Blume–Capel model on the diamond lattice, with J₁, J₂, J₃, J₄, J₅ and D

The infinite diamond lattice has sites (0,0,0), (1,1,1), repeated with periods (2,2,0), (2,0,2) and (0,2,2), with metric R² = x² + y² + z². Each site has a spin S = 0 or ±1, and H = Σ J SᵢSⱼ + Σ D Sᵢ², counting each pair once, with couplings labelled by symmetry class.

class | R² | example | pairs per site
1 | 3 | (0,0,0) to (1,1,1) | 2
2 | 8 | (0,0,0) to (2,2,0) | 6
3 | 11 | (0,0,0) to (−3,1,1) | 6
4 | 16 | (0,0,0) to (4,0,0) | 3
5 | 19 | (0,0,0) to (3,3,1) | 6

Bound the ground-state energy per site, E₀, for (J₁, J₂, J₃, J₄, J₅, D) = (5, 2, −1, 1, 1, 1), (5, 1, 3, 1, −2, 14) and (−20, 4, −11, −2, 8, −5).

With spatial averages Q = ⟨S²⟩ and C = ⟨SᵢSⱼ⟩, the energy per site is E = 2J₁C₁ + 6J₂C₂ + 6J₃C₃ + 3J₄C₄ + 6J₅C₅ + DQ. An inequality that holds in every state of a small cluster can be averaged over all the cluster's symmetry images. That makes it a linear constraint on these moments in any configuration, periodic or not. Below, a, b, c, … are the values on a cluster's sites, in order, and brackets give the classes of their pairs. Each step adds a constraint that the last optimum violates, and minimizes E again. The steps were picked from a wider search, with the final certificate known.

For (5, 2, −1, 1, 1, 1), E = Q + 10C₁ + 12C₂ − 6C₃ + 3C₄ + 6C₅. Term by term, E ≥ −37 at the moments (Q, C₁, C₂, C₃, C₄, C₅) = (0, −1, −1, 1, −1, −1).
On the pair a (0,0,0), b (−3,1,1) [in class 3], the integer N = a−b has ⟨N⟩ = 0 and ⟨N²⟩ = 2Q − 2C₃, so N(N−1) ≥ 0 gives L₁ = Q − C₃ ≥ 0. It was −1 at the last optimum; now linear programming gives E ≥ −36 at (1, −1, −1, 1, −1, −1).
On the triangle a (0,0,0), b (2,2,0), c (3,−1,1) [ab in class 2; ac, bc in 3], (a+b−2c)(a+b−2c−1) ≥ 0 gives L₂ = 3Q + C₂ − 4C₃ ≥ 0. It was −2; now E ≥ −33 at (1, −1, −1, 1/2, −1, −1).
On (0,0,0), (2,2,0), (1,1,1) [ac, bc in 1; ab in 2], ab + ac + bc ≥ −1 in all 3³ states, so L₃ = 1 + 2C₁ + C₂ ≥ 0. It was −2; now E ≥ −23 at (1, 0, −1, 1/2, −1, −1).
On (2,−2,0), (0,0,0), (3,1,3) [ab in 2; ac, bc in 5], ab + ac + bc ≥ −1 in all 3³ states, so L₄ = 1 + C₂ + 2C₅ ≥ 0. It was −2; now E ≥ −17 at (1, 0, −1, 1/2, −1, 0).
On (0,0,0), (4,0,0), (2,2,0) [ac, bc in 2; ab in 4], a² + b² + 2ab + ac + bc ≥ 0 in all 3³ states, so L₅ = Q + C₂ + C₄ ≥ 0. It was −1; now E ≥ −29/2 at (1, −1/2, 0, 3/4, −1, −1/2).
On the sites of L₂, ab − ac − bc ≥ −1 in all 3³ states, so L₆ = 1 + C₂ − 2C₃ ≥ 0. It was −1/2; now E ≥ −13 at (3/4, −5/8, 1/4, 5/8, −1, −5/8).
The certificate is E + 13 = 5L₃ + 3L₄ + L₅ + 3L₆ + 2(1 + C₄), in which no term is negative. From above, a search of periodic cells suggests S = −1 where x + y − z ≡ 0, 5 mod 8; otherwise S = +1 (4-site cell). Per cell SᵢSⱼ sums to −4 over 8, 0 over 24, 12 over 24, −12 over 12 and −12 over 24 pairs, and the moments are (1, −1/2, 0, 1/2, −1, −1/2), so E₀ = −13.
Relative to the ordering energy (a uniformly random configuration’s energy minus this one’s), 2/3 + 13 = 41/3, the gap went 176%, 168%, 146%, 73%, 29%, 11%, 0, and dropping one constraint reopens it to 59% (L₃), 29% (L₄), 12% (L₅) or 11% (L₆). The simpler choice of S = 0 everywhere has moments (0, 0, 0, 0, 0, 0), so the certificate's nonzero terms are L₃ = 1, L₄ = 1, L₆ = 1 and 1 + C₄ = 1, and it lies 5·1 + 3·1 + 3·1 + 2·1 = 13 above the lower bound.

For (5, 1, 3, 1, −2, 14), E = 14Q + 10C₁ + 6C₂ + 18C₃ + 3C₄ − 12C₅. With L₁ to L₆, E ≥ −37 at (0, −1, 1, −1, −1, 1).
On (0,0,0), (3,3,1) [in class 5], (a−b)(a−b−1) ≥ 0 gives L₇ = Q − C₅ ≥ 0. It was −1; now E ≥ −25 at (0, −1, 1, −1, −1, 0).
On (0,0,0), (4,0,0) [in class 4], a² + b² + 2ab ≥ 0 in all 3² states, so L₈ = Q + C₄ ≥ 0. It was −1; now E ≥ −24 at (1, −1/2, 0, −1, −1, 1).
On the sites of L₄, (a+b−2c)(a+b−2c−1) ≥ 0 gives L₉ = 3Q + C₂ − 4C₅ ≥ 0. It was −1; now E ≥ −23 at (0, −1/2, 0, −1, 0, 0).
On the sites of L₁, a² + b² + 2ab ≥ 0 in all 3² states, so L₁₀ = Q + C₃ ≥ 0. It was −1, but (1, −1, 1, −1, −1, 1) still reaches −23.
On a (3,1,−1), b (2,−2,0), c (0,0,0), d (4,0,0), e (1,1,1), add these lines, whose means follow the arrows:
  4(c² + d²) + a² + e² → 10Q
  4(ad + ce) → 8C₁
  2(ae + bc + bd) → 6C₂
  4(ac + de) + ab + be → 10C₃
  8cd → 8C₄
Over 3⁵ states the least sum is 0, so L₁₁ = 5Q + 4C₁ + 3C₂ + 5C₃ + 4C₄ ≥ 0. It was −5; now E ≥ −77/4 at (1, −1, 1, −1, 1/4, 1).
On a (1,−1,−1), b (3,1,−1), c (0,0,0), d (2,2,0), e (3,−1,1), f (2,0,2), g (0,2,2), add:
  2g² + a² + b² + c² + d² + e² + f² → 8Q
  2(ac + bd + ef) → 6C₁
  2(ab + ae + be + cd + cf + df) − 3(cg + dg + fg) → 3C₂
  2(ad + af + bc + bf + ce + de) → 12C₃
  −3(ag + bg + eg) → −9C₅
Over 3⁷ states the least sum is 0, so L₁₂ = 8Q + 6C₁ + 3C₂ + 12C₃ − 9C₅ ≥ 0. It was −16; now E ≥ −7/36 at (1, −23/72, 0, 1/18, −1, 3/4).
On (0,0,0), (4,0,0), (1,−3,1) [ac in 3; ab in 4; bc in 5], a² + b² + 2ab − ac − bc ≥ 0 in all 3³ states, so L₁₃ = 2Q − C₃ + 2C₄ − C₅ ≥ 0. It was −29/36; now E ≥ −1/24 at (21/40, −91/240, −29/120, 3/20, −17/60, 1/3).
On the tetrahedron a (0,0,0), b (4,0,0), c (1,−3,1), d (1,−1,3) [cd in 2; ac, ad in 3; ab in 4; bc, bd in 5], N = 2c+2d−a−3b has ⟨N⟩ = 0 and ⟨N²⟩ = 18Q + 8C₂ − 8C₃ + 6C₄ − 24C₅, so N(N−1) ≥ 0 gives L₁₄ = 9Q + 4C₂ − 4C₃ + 3C₄ − 12C₅ ≥ 0. It was −203/120; now E ≥ 0 at (0, 0, 0, 0, 0, 0).
The certificate is E = (4/1107)L₂ + (116/369)L₅ + (71/123)L₁₁ + (473/369)L₁₂ + (55/369)L₁₃ + (29/1107)L₁₄. Take S = 0 everywhere. Per cell SᵢSⱼ sums to 0 over 4, 0 over 12, 0 over 12, 0 over 6 and 0 over 12 pairs, which matches the optimum, so E₀ = 0.
Relative to the ordering energy, 28/3, the gap went 396%, 268%, 257%, 246%, 246%, 206%, 2.1%, 0.45%, 0, and dropping one constraint reopens it to 1.7% (L₅), 24% (L₁₁), 206% (L₁₂), 0.36% (L₁₃) or 0.45% (L₁₄). Dropping just L₂ costs nothing.

For (−20, 4, −11, −2, 8, −5), E = −5Q − 40C₁ + 24C₂ − 66C₃ − 6C₄ + 48C₅. With L₁ to L₁₄, E ≥ −141 at (1, 1, 1, 1, 1, −1).
On the sites of L₁₃, (b+2c−3a)(b+2c−3a−1) ≥ 0 gives L₁₅ = 7Q − 6C₃ − 3C₄ + 2C₅ ≥ 0. It was −4; now E ≥ −133 at (1, 1, 1, 1, −1/3, −1).
On a (1,3,−1), b (0,0,0), c (4,0,0), d (2,2,0), e (1,1,1), add:
  −(ad + be + de) → −3C₁
  ae + bd − cd → C₂
  ce − ab → 0, in class 3
  −bc → −C₄
  ac → C₅
Over 3⁵ states the least sum is −2, so L₁₆ = 2 − 3C₁ + C₂ − C₄ + C₅ ≥ 0. It was −2/3; now E ≥ −129 at (1, 1, 1, 1, −1, −1).
On a (2,−2,0), b (0,0,0), c (4,0,0), d (2,2,0), e (1,−1,3), f (3,1,3), add:
  2(e² + f²) → 4Q
  2(ab + cd) − 2(ac + bd) − 4ef → −4C₂
  −3(ae + be + cf + df) → −12C₃
  −2(ad + bc) → −4C₄
  3(af + bf + ce + de) → 12C₅
Over 3⁶ states the least sum is −4, so L₁₇ = 1 + Q − C₂ − 3C₃ − C₄ + 3C₅ ≥ 0. It was −4; now E ≥ −268/3 at (1, 5/6, 0, 1/2, −1, −1/2).
On the sites of L₃, (2c−a−b)(2c−a−b−1) ≥ 0 gives L₁₈ = 3Q − 4C₁ + C₂ ≥ 0. It was −1/3; now E ≥ −86 at (1, 3/4, 0, 1/2, −1, −1/2).
On the sites of L₁₂, add:
  −(ac + bd + ef) → −3C₁
  ab + ae + be + cd + cf + df − (cg + dg + fg) → 3C₂
  −(ad + af + bc + bf + ce + de) → −6C₃
  ag + bg + eg → 3C₅
Over 3⁷ states the least sum is −3, so L₁₉ = 1 − C₁ + C₂ − 2C₃ + C₅ ≥ 0. It was −5/4; now E ≥ −1303/23 at (1, 21/23, 15/23, −1/23, −1, −19/23).
On a (2,0,−2), b (2,−2,0), c (0,0,0), d (4,0,0), e (2,2,0), f (1,−3,1), g (−1,−1,1), k (2,0,2), l (1,−1,3), add:
  −6(bf + cg + kl) → −18C₁
  4(bc + bk + ck) + 2(fg + fl + gl) + ad + ae + de − 5(ab + ac + bd + ce + dk + ek) → −9C₂
  −3(bg + bl + cf + cl + fk + gk) → −18C₃
  −2(ak + be + cd) → −6C₄
  5(af + ag + df + dl + eg + el) → 30C₅
Over 3⁹ states the least sum is −25, so L₂₀ = 25 − 18C₁ − 9C₂ − 18C₃ − 6C₄ + 30C₅ ≥ 0. It was −352/23; now E ≥ −452/9 at (1, 7/18, 0, 1/18, 1/3, −1/2).
The certificate is E + 452/9 = (7/8)L₄ + (11/6)L₁₆ + (19/12)L₁₇ + (107/4)L₁₉ + (31/72)L₂₀ + (79/12)(1 − Q). Take S = −1 at (0,0,−4), (1,1,−3), (2,0,−2), (1,−1,−1), (−1,1,−1), (3,1,−1), (−4,0,0), (0,0,0), (4,0,0), (2,2,0), (4,4,0), (−1,−1,1), (3,−1,1), (−3,1,1), (1,1,1), (5,1,1), (1,5,1), (−2,0,2), (2,0,2), (4,2,2), (2,4,2), (3,1,3), (−1,5,3), (3,5,3), (0,0,4), (4,0,4), (3,−1,5); otherwise S = +1, with periods (6,6,0), (6,0,6), (0,6,6) (54-site cell). Per cell SᵢSⱼ sums to 36 over 108, 20 over 324, 28 over 324, 26 over 162 and −148 over 324 pairs, and the moments are (1, 1/3, 5/81, 7/81, 13/81, −37/81), so −452/9 ≤ E₀ ≤ −409/9. The gap, (7/8)·(4/27) + (11/6)·(4/9) + (19/12)·(4/27) + (107/4)·(8/81) + (31/72)·(20/9) = 43/9, comes from L₄ = 4/27, L₁₆ = 4/9, L₁₇ = 4/27, L₁₉ = 8/81 and L₂₀ = 20/9. The search did not close it.
Relative to the ordering energy, −10/3 + 409/9 = 379/9, the gap went 227%, 208%, 198%, 104%, 96%, 27%, 11%, and dropping one constraint widens it to 14% (L₄), 17% (L₁₆), 14% (L₁₇), 78% (L₁₉) or 27% (L₂₀). The simpler choice of S = −1 everywhere has moments (1, 1, 1, 1, 1, 1), so the certificate's nonzero terms are L₄ = 4 and L₂₀ = 4, and it lies (7/8)·4 + (31/72)·4 = 47/9 above the lower bound.

The searches whose results were kept took 0.7 s.